The ground-state spin of Fe₉Cr₆ as a triangle between two hexagons

Sites 1, 3, 5, 7, 9, 11 are Cr³⁺ (s = 3/2); sites 2, 4, 6, 8, 10, 12, 13, 14, 15 are Fe³⁺ (s = 5/2). H = Σ J Sᵢ·Sⱼ over 24 bonds (model values, cm⁻¹):
J = 20 on 1–6, 2–3, 2–13, 4–5, 4–14, 6–15, 7–12, 8–9, 8–13, 10–11, 10–14, 12–15
J = 16 on 1–3, 1–5, 3–5, 7–9, 7–11, 9–11
J = −4 on 1–2, 3–4, 5–6, 7–8, 9–10, 11–12
Without diagonalizing, which total spin from 1/2 to 63/2 has the least energy E(S)? M is the total Sᶻ.

Bounds are rounded outwards (lower ones down, upper ones up) unless marked “about”. Differences and the percentage come from the printed bounds.

Lieb–Mattis fails on the loop 1–3–5–1, with its 3 antiferromagnetic bonds. A best collinear state turns 3, 4, 6, 9, 10, 12, 13 down and frustrates 1–5, 5–6, 7–11, 11–12, for an energy −1506 + 2×102 = −1302 and |M| = 1/2. A matrix-product state certifies E(1/2) ≤ −1597.2. Any sector with a lower bound above that is out.

Split H − 80M into solvable pieces, whose minima add up to a lower bound. S(A) sums the spins on the sites A, and a ⊗ b → c gives the sizes of two spins and of their sum. M′ is a piece's own M:
  −4 S₁·S₂ is least at 3/2 ⊗ 5/2 → 4: 4×(−3.75) = −15; likewise S₃·S₄, S₅·S₆, S₇·S₈, S₉·S₁₀ and S₁₁·S₁₂
  20 S₁·S₆ − 40M′ is least at 3/2 ⊗ 5/2 → 1: 20×(−5.25) − 40×1 = −145; likewise S₂·S₃, S₄·S₅, S₇·S₁₂, S₈·S₉ and S₁₀·S₁₁
  20 S₂·S₁₃ − 40M′ is least at 5/2 ⊗ 5/2 → 1: 20×(−7.75) − 40×1 = −195; likewise S₄·S₁₄, S₆·S₁₅, S₈·S₁₃, S₁₀·S₁₄ and S₁₂·S₁₅
  8 S(1,3,5)² − 40M′ is least at spin 3/2: 8×3.75 − 40×(3/2) = −30; likewise S(7,9,11)²
The pieces' fields total 2×40 = 80 on every site. Subtract the squares' s(s+1) terms, 180. The sum is −6×15 − 6×145 − 6×195 − 2×30 − 180 = −2370, so at M = S, E(S) ≥ −2370 + 80S. That reaches −1597.2 at S ≈ 9.66, and excludes S ≥ 21/2.

A moment bound minimizes ⟨H⟩ requiring only ⟨O†O⟩ ≥ 0 for spin polynomials O of a given degree (at degree 3, scalars and vectors on connected sites), and that S² acts as S(S+1) in the moments used. Optimality adds two facts about a sector's lowest state: ⟨[H, Sᵢ·Sⱼ×Sₖ]⟩ = 0, and ⟨[O, [H, O]]⟩ ≥ 0 for O = Σ c Sᵢ·Sⱼ. Certified bounds on E(S) (costs are for S = 1/2), with a dash where one wasn't run:
S | multiplets | degree 1 (19 moments, <0.1 s) ≥ | degree 2 (962, 4 s) ≥ | + optimality (962, 4 s) ≥ | + degree 3 (3244, 23 s) ≥ | trial ≤
1/2 | 7.8×10⁷ | −1993.6 | −1615.8 | −1612.8 | −1603.7 | −1597.2
3/2 | 1.5×10⁸ | −1986.0 | −1608.2 | −1605.0 | −1596.1 | −1585.4
5/2 | 2.1×10⁸ | −1973.2 | −1595.0 | – | – | –
7/2 | 2.5×10⁸ | −1955.3 | −1576.1 | – | – | –
9/2 | 2.8×10⁸ | −1932.1 | −1551.4 | – | – | –
11/2 | 2.9×10⁸ | −1903.7 | −1520.7 | – | – | –
13/2 | 2.8×10⁸ | −1870.0 | −1484.1 | – | – | –
15/2 | 2.6×10⁸ | −1830.8 | −1441.5 | – | – | –
17/2 | 2.3×10⁸ | −1786.2 | −1392.8 | – | – | –
19/2 | 2.0×10⁸ | −1736.1 | −1338.1 | – | – | –
The spins not listed are already excluded.

Degree 1 removes none; degree 2 removes S = 5/2 to 19/2; optimality removes none; degree 3 removes S = 3/2. E(1/2) is enclosed to 6.5 cm⁻¹ (0.41% of 1597.2). So the ground state has S = 1/2, as the collinear state suggests. The lowest level of another spin lies between −1596.1 + 1597.2 = 1.1 and −1585.4 + 1603.7 = 18.3 cm⁻¹ higher. In H − hM, no higher spin crosses before h = 1.1 cm⁻¹, about 1.2 T at g = 2 (0.9337 cm⁻¹ per tesla).

Uncertified, symmetrized ⟨Sᵢ·Sⱼ⟩ at S = 1/2 in the last relaxation (trial state in brackets), for one bond of each symmetry class: 1.99 (1.97) on 1–2, −1.28 (−1.25) on 1–3, −4.61 (−4.61) on 1–6, −7.33 (−7.31) on 2–13.